Ground-state bootstrap of two planar rotors with cosine coupling

The angles φⱼ have period 2π, and nⱼ = −i ∂/∂φⱼ has no cut-off. H = n₁² + n₂² + V, with
  V = 4 cos(φ₁ − φ₂) + 4 cos 3φ₁ + 4 cos 3φ₂.
Bound the ground energy E₀ on both sides.

Bounds are rounded outwards (lower ones down, upper ones up). Gaps and growth factors come from the printed numbers.

The ground state is invariant under (φ₁, φ₂) → (−φ₁, −φ₂) and (φ₁, φ₂) → (φ₂, φ₁). For an angle θ, write i[H, θ] = 2κm with [θ, m] = i, and V′ = i[m, V]. The stationarity of m sin tθ is the recursion 2κt⟨m cos tθ m⟩ = ⟨V′ sin tθ⟩ − ½κt³⟨cos tθ⟩. For instance, at t = 1:
  θ = 3φ₁: κ = 9, m = (1/3)n₁, V′ = (−4 sin(φ₁ − φ₂) − 12 sin 3φ₁)/3
    ⟨m cos θ m⟩ = (−12 − 27⟨cos 3φ₁⟩ − 4⟨cos(2φ₁ + φ₂)⟩ + 4⟨cos(4φ₁ − φ₂)⟩ + 12⟨cos 6φ₁⟩)/108
  θ = φ₁ − φ₂: κ = 2, m = 0.5n₁ − 0.5n₂, V′ = −4 sin(φ₁ − φ₂) − 6 sin 3φ₁ + 6 sin 3φ₂
    ⟨m cos θ m⟩ = −0.5 − 0.25⟨cos(φ₁ − φ₂)⟩ − 0.75⟨cos(2φ₁ + φ₂)⟩ − 0.75⟨cos(φ₁ + 2φ₂)⟩ + 0.5⟨cos(2φ₁ − 2φ₂)⟩ + 0.75⟨cos(4φ₁ − φ₂)⟩ + 0.75⟨cos(φ₁ − 4φ₂)⟩

For a real periodic F, H is the local energy ε = (H exp F)/exp F plus a positive form in the operators ∂ⱼ − ∂ⱼF. Take
  F = −0.57 cos(φ₁ − φ₂) − 0.31 cos 3φ₁ − 0.31 cos 3φ₂
  ∂₁F = 0.57 sin(φ₁ − φ₂) + 0.93 sin 3φ₁
  ∂₂F = −0.57 sin(φ₁ − φ₂) + 0.93 sin 3φ₂
  ε = −1.1898 + 2.86 cos(φ₁ − φ₂) + 1.21 cos 3φ₁ − 0.5301 cos(2φ₁ + φ₂) − 0.5301 cos(φ₁ + 2φ₂) + 1.21 cos 3φ₂ + 0.3249 cos(2φ₁ − 2φ₂) + 0.5301 cos(4φ₁ − φ₂) + 0.5301 cos(φ₁ − 4φ₂) + 0.43245 cos 6φ₁ + 0.43245 cos 6φ₂
A sum of squares proves ε ≥ −4.8, so E₀ ≥ −4.8.

At level L, an operator O combines products of up to L of V's exponentials, and of up to L − 1 with one nⱼ. Every state has ⟨O†O⟩ ≥ 0, and the ground state is stationary and has ⟨O†[H, O]⟩ ≥ 0 too. The least and greatest ⟨H⟩ that they allow bound E₀, by exactly checked semidefinite duals. The gap is from the lower bound to the best trial energy, relative to the energy gained from V, −E₀ ≈ 3.67.

L | operators | lower, from ⟨O†O⟩ alone | lower | upper | gap | seconds
1 | 9 | −5.75 | −5.24 | none | 0.43 | 0.1
2 | 39 | −3.738 | −3.687 | 2.51 | 0.0034 | 0.4
3 | 105 | −3.6761 | −3.674532 | 0.68 | 4.9×10⁻⁶ | 7

Trial states give E₀ ≤ −3.20 (a product state) and E₀ ≤ −3.674514 (all |nⱼ| ≤ 15). With constraints left out at level 2:

restriction | lower | distance from the best trial energy grows by
no exponential multiplies an nⱼ | −3.80 | ×10
only multiples of one term's angle | −3.737 | ×5.0
⟨O†[H, O]⟩ ≥ 0 only at level 1, stationarity kept | −3.724 | ×4.0
no product of two exponentials | −3.97 | ×24
no new operator uses 3φ₁ or 3φ₂ | −3.96 | ×23

The constraints bound other means too. The last two columns are uncertified.

mean of | certified at level 2, with ⟨H⟩ ≤ the trial energy | an optimum of ⟨O†O⟩ ≥ 0 at level 1 | product state
cos(φ₁ − φ₂) | [−0.678, −0.654] | −0.84 | −0.59
cos 3φ₁ | [−0.390, −0.355] | −0.55 | −0.41
n₁² | [0.92, 1.05] | 1.02 | 1.21
n₁n₂ | [−0.277, −0.226] | −0.14 | 0 within 10⁻⁴

Second-order perturbation theory gives −5.78, which is provably too low. The harmonic approximation min V + ½Σω, with min V ≈ −10.299 and ω ≈ 8.34, 8.94, gives −1.659, which is provably too high.